The spinless Salpeter equation for a particle of mass 5 in a potential that changes its power

In the continuum in three dimensions (ħ = c = 1), H = √(p² + 25) + V(r), with V = 30√(1 + r⁴). Bound the lowest level E for ℓ = 0, 1 and 3. Gaps are relative to the kinetic energy, without the rest mass.

Bounds are rounded outwards (lower ones down, upper ones up). Gaps and other percentages come from the printed numbers.

Two local substitutes for the root give lower bounds. One is Herbst's inequality, which in the sector ℓ is |p| ≥ C/r with C = 2Γ(ℓ/2 + 1)²/Γ(ℓ/2 + ½)². It's applied after √(p² + 25) ≥ s|p| + 5√(1 − s²) for any s in [0, 1]. The other uses that the square root is operator monotone: for any φ(r), 25 + p² ≥ M = 25 + φ′ + (2ℓ + 2)φ/r − φ², so H ≥ V + √M if M ≥ 0. From above, the root lies below each tangent (25 + p² + μ²)/(2μ), which gives a Schrödinger operator, and Ritz's method can take it exactly in momentum space. All bounds are proved in interval arithmetic. Brackets show the gap to the best bound on the other side.

For ℓ = 0, where the kinetic energy is about 1.24 (uncertified):
- With C = 2/π and s = 0.37, V + 0.37C/r ≥ 30.891, with its minimum at r ≈ 0.33, and the mass adds about 4.645, so E ≥ 35.53 (102%).
- φ = 9r/(1 + r²) gives M = 25 + 27/(1 + r²) − 99r²/(1 + r²)² and E ≥ 36.40 (32%), tightest at r ≈ 0.44.
- φ = 14.8r/(1 + r²) − 2.1r/(0.25 + r²) gives M = 25 − 6.3/(0.25 + r²) + 44.4/(1 + r²) − 0.21r²/(0.25 + r²)² + 62.16r²/((1 + r²)(0.25 + r²)) − 248.64r²/(1 + r²)² and E ≥ 36.61 (15%), tightest at r ≈ 0.44.
- The best φ solves a Klein–Gordon problem: a validated node count shows 25 + p² ≥ max(36.761 − V, 0)², so E ≥ 36.761 (2.5%).
- The nonrelativistic tangent μ = 5 adds 5 to the level of p²/10 + V, at most 31.9954, so E ≤ 36.996 (19%).
- The tangent μ = 6.3 adds about 5.1341 to the level of p²/12.6 + V, at most 31.7132, so E ≤ 36.848 (7.0%).
- The radial function e^(−4.6r) has ⟨V⟩ ≈ 30.6800 and ⟨p²⟩ = 21.16, so Jensen's inequality would put its kinetic term below 6.7942. Its momentum density, ∝ p²/(p² + 21.16)⁴, gives about 6.5621, so E ≤ 37.243 (39%).
- Polynomials of 4, 6 and 8 terms times e^(−15r) give E ≤ 37.0324, 36.7926 and 36.7914 (1.4 s).
So 36.761 ≤ E ≤ 36.7914, a gap of 2.5%. The last Ritz step gained 3.9% of that.

For ℓ = 1, where the kinetic energy is about 2.22 (uncertified):
- With C = π/2 and s = 0.59, V + 0.59C/r ≥ 32.662, with its minimum at r ≈ 0.44, and the mass adds about 4.037, so E ≥ 36.69 (67%).
- φ = 12r/(1 + r²) gives M = 25 + 60/(1 + r²) − 168r²/(1 + r²)² and E ≥ 37.71 (21%), tightest at r ≈ 0.51.
- φ = 16r/(1 + r²) − 1.7r/√(0.04 + r²) gives M = 25 − 8.5/√(0.04 + r²) − 2.89r²/(0.04 + r²) + 80/(1 + r²) + 1.7r²/(0.04 + r²)^(3/2) + 54.4r²/((1 + r²)√(0.04 + r²)) − 288r²/(1 + r²)² and E ≥ 37.81 (17%), tightest at r ≈ 0.52.
- The best φ gives E ≥ 38.138 (1.8%).
- The nonrelativistic tangent μ = 5 adds 5 to the level of p²/10 + V, at most 33.7190, so E ≤ 38.719 (26%).
- The tangent μ = 7.3 adds about 5.3623 to the level of p²/14.6 + V, at most 32.8992, so E ≤ 38.262 (5.6%).
- The radial function r e^(−6r) has ⟨V⟩ ≈ 31.1063 and ⟨p²⟩ = 36, so Jensen's inequality would put its kinetic term below 7.8103. Its momentum density, ∝ p⁴/(p² + 36)⁶, gives about 7.5520, so E ≤ 38.659 (23%).
- Polynomials of 4, 6 and 8 terms times r e^(−20r) give E ≤ 39.226, 38.265 and 38.178 (1.2 s).
So 38.138 ≤ E ≤ 38.178, a gap of 1.8%.

For ℓ = 3, where the kinetic energy is about 4.32 (uncertified):
- With C = 9π/8 and s = 0.8, V + 0.8C/r ≥ 36.483, with its minimum at r ≈ 0.55, and the mass adds about 3.000, so E ≥ 39.48 (36%).
- φ = 17r/(1 + r²) gives M = 25 + 153/(1 + r²) − 323r²/(1 + r²)² and E ≥ 40.51 (12%), tightest at r ≈ 0.59.
- φ = 20r/(1 + r²) − 2r/(0.25 + r²) gives M = 25 − 18/(0.25 + r²) + 180/(1 + r²) + 80r²/((1 + r²)(0.25 + r²)) − 440r²/(1 + r²)² and E ≥ 40.60 (10%), tightest at r ≈ 0.55.
- The best φ gives E ≥ 40.999 (0.89%).
- The nonrelativistic tangent μ = 5 adds 5 to the level of p²/10 + V, at most 37.7446, so E ≤ 42.745 (40%).
- The tangent μ = 9.4 adds about 6.0298 to the level of p²/18.8 + V, at most 35.1234, so E ≤ 41.154 (3.6%).
- The radial function r³ e^(−8.6r) has ⟨V⟩ ≈ 31.8607 and ⟨p²⟩ = 73.96, so Jensen's inequality would put its kinetic term below 9.9479. Its momentum density, ∝ p⁸/(p² + 73.96)¹⁰, gives about 9.6524, so E ≤ 41.514 (12%).
- Polynomials of 4, 6 and 8 terms times r³ e^(−15r) give E ≤ 41.0658, 41.0397 and 41.0376 (1.3 s).
So 40.999 ≤ E ≤ 41.0376, a gap of 0.89%. The last Ritz step gained 5.4% of that.

The step from ℓ = 0 to ℓ = 1 is therefore between 1.346 and 1.417.